C⁵⁺ beside a point charge of −1 at a separation of 0.3: a two-sided bound from Temple's inequality, and the terms that raise the lower bound

An electron moves around two fixed point charges on the z axis: A, of charge 6, at z = −0.15, and B, of charge −1, at z = 0.15. Its distances are a from A and b from B. E is the ground-state energy. In atomic units, without the constant Coulomb energy between A and B,
  H = −∇²/2 + V, with V = 1/b − 6/a.
The task is to bound E from both sides, without a basis set. Proved bounds are rounded outwards at each step, starting from unrounded values. The window and the final percentages come from the printed energies, and a number after “at most” is rounded up.

Use the prolate spheroidal coordinates λ = 10(a + b)/3 and μ = 10(a − b)/3, and let p = λ² − μ², so that λ ≥ 1, −1 ≤ μ ≤ 1 and V = 140μ/(3p) − 100λ/(3p). The lowest state is unique and has no nodes, so it is a function of λ and μ. With Δ = ∇²,
  |∇λ|² = 400(λ² − 1)/(9p), |∇μ|² = 400(1 − μ²)/(9p), ∇λ·∇μ = 0, Δλ = 800λ/(9p), Δμ = −800μ/(9p).

Let E₁ be the next level among states of this form, or the start of their continuum if there is none. On these states (H − E)(H − E₁) ≥ 0, as no level lies between. For a trial state with mean ⟨H⟩ < E₁ and variance σ² = ⟨H²⟩ − ⟨H⟩², that gives
  ⟨H⟩ − σ²/(E₁ − ⟨H⟩) ≤ E ≤ ⟨H⟩ (Temple's inequality).
E₁ may be replaced by a proved lower bound that is still above ⟨H⟩, but not by a variational estimate, which is too high. So first bound E₁ from below.

Leaving out the nonnegative term 1/b can only lower each level. What is left is K = −∇²/2 − 6/a. This is hydrogen-like, with levels −18/n², and among all states with this angular momentum about the axis there is one with n = 1 below those with n = 2. This proves E₁ ≥ −4.5.

So use E₁ ≥ −4.5. Now take ψ = P exp(−S). For any function g,
  H(g exp(−S)) = (Wg + ∇S·∇g − Δg/2) exp(−S), with W = V + ΔS/2 − |∇S|²/2.
The variance is the mean square of Hψ/ψ − ⟨H⟩, the deviation of the local energy. Each round shows how much of it lies in a few regions, but chooses its term by scanning a fixed list of 16 terms for P and 3 for S. A constant in a denominator is tried at two values, and the better is used. Terms are ranked by the lower bound that they give. The best term, one of the next four, the one with the lowest ⟨H⟩ and a few drawn at random are shortlisted and optimized more thoroughly, and the best of them is kept. A large variational calculation, which is no part of the proof, is done first to set the regions and the constants, to measure gains and to judge when to stop.
The tables below are only computed. Those of the shortlists use unrounded values, and leave out near-ties with the best. For each state that is kept, P is optimized again after S is rounded, and ⟨H⟩ and σ² are enclosed by quadrature with rigorous error bounds.

Start with S = 0.85λ + 0.96μ and P = 1. The local energy is
  W = −289(λ² − 1)/(18p) − 20.48(1 − μ²)/p + 40λ/(9p) + 4μ/p,
so its mean and variance follow from those of its terms, which are shown rounded:
  term | mean | covariances with the terms so far
  (λ² − 1)/p | 0.774222 | 0.050107
  (1 − μ²)/p | 0.225778 | −0.050107, 0.050107
  λ/p | 0.658089 | −0.05304, 0.05304, 0.22564
  μ/p | −0.216747 | 0.017257, −0.017257, −0.17889, 0.19739
Then ⟨H⟩ ≈ −14.99665 and σ² ≤ 0.761. Temple's correction is at most 0.761/10.4 ≤ 0.0732, which proves −15.0699 ≤ E ≤ −14.9966.

Round 1. Of five regions, which may overlap, those with the most variance are:
  region | probability | share of σ² | mean deviation there
  a < 0.08 | 7% | 11% | −0.2
  b < 0.2 | 7% | 71% | 1.0
  μ > 0.2 | 9% | 71% | 1.3
With S = αλ + βμ, some shortlisted terms for P have these values of ∇S·∇g − Δg/2:
  g = λμ⁴: (1200λ(3μ⁴ − 2μ²) + 1600βλ(μ³ − μ⁵) + 400αμ⁴(λ² − 1))/(9p)
  g = μ: (400β(1 − μ²) + 400μ)/(9p)
  g = 1/(1 + λ − μ): (400(λ + μ)/(1 + λ − μ)² + 400α(1 − λ²)/(1 + λ − μ)² + 400β(1 − μ²)/(1 + λ − μ)² + 400(μ² − λ²)/(1 + λ − μ)³)/(9p)
  g = μ⁶: (1200(7μ⁶ − 5μ⁴) + 2400β(μ⁵ − μ⁷))/(9p)
  g = μ²: (400(3μ² − 1) + 800β(μ − μ³))/(9p)
With all the parameters optimized again for each shortlisted term:
  term | its coefficient | ⟨H⟩ | σ² | lower bound
  λμ⁴ in P | −0.011 | −15.00007 | 0.472 | −15.0450
  μ² in S | 0.039 | −15.00139 | 0.125 | −15.0133
  μ in P | −0.30 | −15.00144 | 0.0649 | −15.0076
  1/(1 + λ − μ) in P | −0.14 | −14.99168 | 0.460 | −15.0355
  μ⁶ in P | −0.0074 | −14.99911 | 0.560 | −15.0525
  μ² in P | −0.037 | −15.00138 | 0.130 | −15.0138
Keep μ in P. Rounded, S = 0.86λ + 0.7μ and P = 1 − 0.305μ.
Then ⟨H⟩ ≈ −15.001279 and σ² ≤ 0.0668. Temple's correction is at most 0.0668/10.5 ≤ 0.00637, which proves −15.00765 ≤ E ≤ −15.00127.

Round 2. Of five regions, which may overlap, those with the most variance are:
  region | probability | share of σ² | mean deviation there
  a < 0.08 | 7% | 12% | 0.18
  λ > 3.68 | 8% | 32% | −0.52
  μ > 0.2 | 8% | 12% | −0.11
With S = αλ + βμ, some shortlisted terms for P have these values of ∇S·∇g − Δg/2:
  g = λ²: (400(1 − 3λ²) + 800α(λ³ − λ))/(9p)
  g = 1/(1 + λ): (400α(1 − λ²)/(1 + λ)² + 400λ/(1 + λ)² + 400(1 − λ²)/(1 + λ)³)/(9p)
  g = μ³: (1200(2μ³ − μ) + 1200β(μ² − μ⁴))/(9p)
  g = λμ: (400αμ(λ² − 1) + 400βλ(1 − μ²))/(9p)
  g = λ: (400α(λ² − 1) − 400λ)/(9p)
With all the parameters optimized again for each shortlisted term:
  term | its coefficient | ⟨H⟩ | σ² | lower bound
  λ² in P | 0.0068 | −15.003476 | 0.0203 | −15.00541
  1/(1 + λ) in P | 0.11 | −15.003612 | 0.0210 | −15.00561
  μ³ in P | −0.0049 | −15.001556 | 0.0535 | −15.00665
  μ⁶ in P | 0.0014 | −15.001522 | 0.0616 | −15.00739
  λμ in P | 0.0041 | −15.001484 | 0.0634 | −15.00752
  λ in P | 0.0091 | −15.001460 | 0.0640 | −15.00756
Keep λ² in P, although 1/(1 + λ) in P gives a lower ⟨H⟩. Rounded, S = 0.874λ + 0.7μ and P = 1 − 0.304μ + 0.007λ².
Then ⟨H⟩ ≈ −15.003376 and σ² ≤ 0.0217. Temple's correction is at most 0.0217/10.5 ≤ 0.00207, which proves −15.00545 ≤ E ≤ −15.00337.

Round 3. Of five regions, which may overlap, those with the most variance are:
  region | probability | share of σ² | mean deviation there
  b < 0.2 | 6% | 28% | −0.15
  λ > 3.68 | 8% | 34% | 0.20
  μ > 0.2 | 8% | 44% | 0.06
With S = αλ + βμ, some shortlisted terms for P have these values of ∇S·∇g − Δg/2:
  g = 1/λ²: (1200/λ⁴ + 800α/λ³ − 400/λ² − 800α/λ)/(9p)
  g = μ/λ: (400μ/λ³ + 400αμ/λ² + 400β/λ + 400μ/λ − 400αμ − 400βμ²/λ)/(9p)
With all the parameters optimized again for each shortlisted term:
  term | its coefficient | ⟨H⟩ | σ² | lower bound
  μ³ in P | −0.0046 | −15.003491 | 0.0118 | −15.00462
  λμ in P | −0.0023 | −15.003544 | 0.0194 | −15.00539
  μ² in S | −0.014 | −15.003426 | 0.0129 | −15.00465
  1/λ² in P | 0.0048 | −15.003931 | 0.0128 | −15.00515
  μ/λ in P | −0.0052 | −15.003579 | 0.0181 | −15.00531
  μ³ in S | 0.0037 | −15.003505 | 0.0124 | −15.00469
Keep μ³ in P, although 1/λ² in P gives a lower ⟨H⟩. Rounded, S = 0.873λ + 0.693μ and P = 1 − 0.306μ + 0.0065λ² − 0.0045μ³.
Then ⟨H⟩ ≈ −15.003504 and σ² ≤ 0.0117. Temple's correction is at most 0.0117/10.5 ≤ 0.00112, which proves −15.00463 ≤ E ≤ −15.00350.

Round 4. Of five regions, which may overlap, those with the most variance are:
  region | probability | share of σ² | mean deviation there
  a < 0.08 | 7% | 8% | −0.01
  λ > 3.68 | 8% | 48% | 0.15
  μ > 0.2 | 8% | 38% | 0.14
With S = αλ + βμ, some shortlisted terms for P have these values of ∇S·∇g − Δg/2:
  g = λ³: (1200(λ − 2λ³) + 1200α(λ⁴ − λ²))/(9p)
With all the parameters optimized again for each shortlisted term:
  term | its coefficient | ⟨H⟩ | σ² | lower bound
  μ⁴ in S | 0.00047 | −15.0034906 | 0.0117 | −15.004607
  λ in P | −0.0095 | −15.0035778 | 0.0104 | −15.004568
  1/(1 + λ) in P | 0.067 | −15.0040533 | 0.00277 | −15.004318
  1/λ² in P | 0.0050 | −15.0039793 | 0.00361 | −15.004323
  λ³ in P | −0.00052 | −15.0036614 | 0.00905 | −15.004523
Keep 1/(1 + λ) in P. Rounded, S = 0.856λ + 0.69μ and P = 1 − 0.321μ + 0.0035λ² − 0.005μ³ + 0.0674/(1 + λ).
Then ⟨H⟩ ≈ −15.0040666 and σ² ≤ 0.00268. Temple's correction is at most 0.00268/10.5 ≤ 2.56×10⁻⁴, which proves −15.004323 ≤ E ≤ −15.004066.

Round 5. Of five regions, which may overlap, those with the most variance are:
  region | probability | share of σ² | mean deviation there
  b < 0.2 | 6% | 18% | −0.033
  λ > 3.68 | 8% | 51% | 0.07
  μ > 0.2 | 8% | 45% | −0.02
With all the parameters optimized again for each shortlisted term:
  term | its coefficient | ⟨H⟩ | σ² | lower bound
  μ/λ in P | −0.0057 | −15.0041549 | 6.22×10⁻⁴ | −15.004214
  μ³ in S | −0.0024 | −15.0040548 | 0.00261 | −15.004303
  λμ in P | 0.0049 | −15.0040868 | 0.00193 | −15.004271
  λμ⁴ in P | −0.00067 | −15.0040639 | 0.00248 | −15.004300
Keep μ/λ in P. Rounded, S = 0.85λ + 0.69μ and P = 1 − 0.3163μ + 0.0022λ² − 0.0047μ³ + 0.078/(1 + λ) − 0.0055μ/λ.
Then ⟨H⟩ ≈ −15.00415105 and σ² ≤ 6.66×10⁻⁴. Temple's correction is at most 6.66×10⁻⁴/10.5 ≤ 6.35×10⁻⁵, which proves −15.0042146 ≤ E ≤ −15.0041510.
The last table's best bound is within the search's tolerance of the large calculation's E, so stop here.

The window is 6.4×10⁻⁵ wide, at most 4.3×10⁻⁶ of the binding energy below the continuum at 0. The large variational calculation gives E ≈ −15.0041823 and E₁ ≤ −3.3 (computed). So 51% of the window lies below E, and a better bound on E₁ could cut Temple's correction by at most 11%.